Two electrons in an elliptic quantum dot in a magnetic field

Two electrons in a trap with frequencies 1 and 2, and a magnetic field of cyclotron frequency 1.5, have the relative Hamiltonian H = p² + ¼[1.5625x² + 4.5625y²] − 0.75L + λ/r on ℝ², in oscillator units, with λ = 9 and L the angular momentum. E₁ ≤ E₂ ≤ … are its singlet levels that are even under inversion.

Bounds, including ρ, are rounded outwards (lower ones down, upper ones up), and the starting bound on E₁₁ is lowered by a further 0.001. Gaps come from the printed numbers.

At λ = 0 the modes have frequencies ½[√(3² + 1.5²) ∓ √(1² + 1.5²)], so the levels 0.775663(i + ½) + 2.578439(j + ½), with i + j even, begin with 1.6771 at (0, 0), 3.2284 at (2, 0), 4.7797 at (4, 0), 5.0312 at (1, 1), 6.3310 at (6, 0), 6.5825 at (3, 1), 6.8339 at (0, 2), 7.8824 at (8, 0), 8.1338 at (5, 1), 8.3853 at (2, 2) and 9.4337 at (10, 0). The tangent 9/r ≥ 13.5/2.63 − 4.5r²/2.63³ takes 0.98948 off each squared trap frequency, leaving modes 0.0776 and 2.2946. So E₁ ≥ 6.319 from 5.1331 + 0.5 × 0.0776 + 0.5 × 2.2946 and E₂ ≥ 6.474 from 5.1331 + 2.5 × 0.0776 + 0.5 × 2.2946.

Trial functions are rᵏ exp(ilθ) exp(−0.4r²), with θ the angle from the x axis and |l| ≤ k ≤ D, where the two lowest powers of l = 0 enter only as 1 + λr to keep ⟨H²⟩ finite. H sends rᵏ to (l² − k²)rᵏ⁻² + λrᵏ⁻¹ + (1.6k + 1.6 − 0.75l)rᵏ + (0.500625 − 0.75 cos²θ)rᵏ⁺², and between l = −2, 0 and 2, cos²θ has diagonal 1/2, 1/2, 1/2 and couplings 1/4 and 1/4.

Levels rise with λ, and if Eₙ₊₁ ≥ ρ, a state with mean η < ρ and variance σ² proves Eₙ ≥ η − σ²/(ρ − η). So start from E₁₁ ≥ 9.432, and raise λ while the Ritz value of E₁₀ (D = 28) stays under that.
λ | Ritz values just below η | η − σ²/(ρ − η) | from here on
1.75 | 7.59, 8.13, 8.46, 8.99 | 9.3823 − (1.1×10⁻⁷)/(9.432 − 9.3823) | E₁₀ ≥ 9.382
2.25 | 7.18, 7.85, 8.46, 8.62 | 9.2462 − (1.0×10⁻⁶)/(9.382 − 9.2462) | E₉ ≥ 9.246
3.25 | 7.29, 7.56, 8.37, 8.94 | 9.0539 − (1.4×10⁻⁷)/(9.246 − 9.0539) | E₈ ≥ 9.053
3.5 | 6.43, 7.42, 7.66, 8.49 | 9.0244 − (1.6×10⁻⁵)/(9.053 − 9.0244) | E₇ ≥ 9.023
4.25 | 6.05, 6.80, 7.80, 7.95 | 8.8629 − (1.8×10⁻⁷)/(9.023 − 8.8629) | E₆ ≥ 8.862
6.25 | 5.93, 7.03, 7.80, 8.65 | 8.7792 − (4.0×10⁻⁷)/(8.862 − 8.7792) | E₅ ≥ 8.779
6.5 | 6.04, 7.14, 7.93 | 8.7491 − (1.0×10⁻⁶)/(8.779 − 8.7491) | E₄ ≥ 8.749
8 | 6.65, 7.77 | 8.6325 − (2.2×10⁻⁷)/(8.749 − 8.6325) | E₃ ≥ 8.632

At λ = 9, take ρ = 8.632. On the lowest two Ritz vectors, each negative eigenvalue μ of H − ρ against (H − ρ)² gives one of Lehmann's lower bounds ρ + 1/μ, from E₂ down. E₁'s gap is relative to its Coulomb shift 5.36.
D | functions | E₂ | E₁ | σ² for E₁ | gap | time
4 | 12 | [7.00, 9.02] | ≤ 7.369 | 0.74 | – | 10 ms
6 | 24 | [7.15, 8.58] | [−4.12, 7.14] | 0.27 | 210% | 20 ms
8 | 40 | [7.26, 8.33] | [6.70, 7.07] | 0.089 | 6.9% | 20 ms
12 | 84 | [8.02, 8.18] | [7.0385, 7.0423] | 0.0052 | 0.071% | 30 ms
16 | 144 | [8.1513, 8.1601] | [7.041468, 7.041561] | 0.00015 | 0.0017% | 70 ms
24 | 312 | [8.1596074, 8.1596126] | [7.041546734, 7.041546758] | 3.7×10⁻⁸ | 4.5×10⁻⁷% | 0.19 s
Neither 3.2284 nor 6.474 could have served as Temple's ρ for E₁. E₁'s trial state has weights 0.0004, 0.0117, 0.1529, 0.4252, 0.2873, 0.0962, 0.0218, 0.0039, 0.0006 in l = −4, −2, 0, 2, 4, 6, 8, 10, 12, and under 0.0001 in each other l.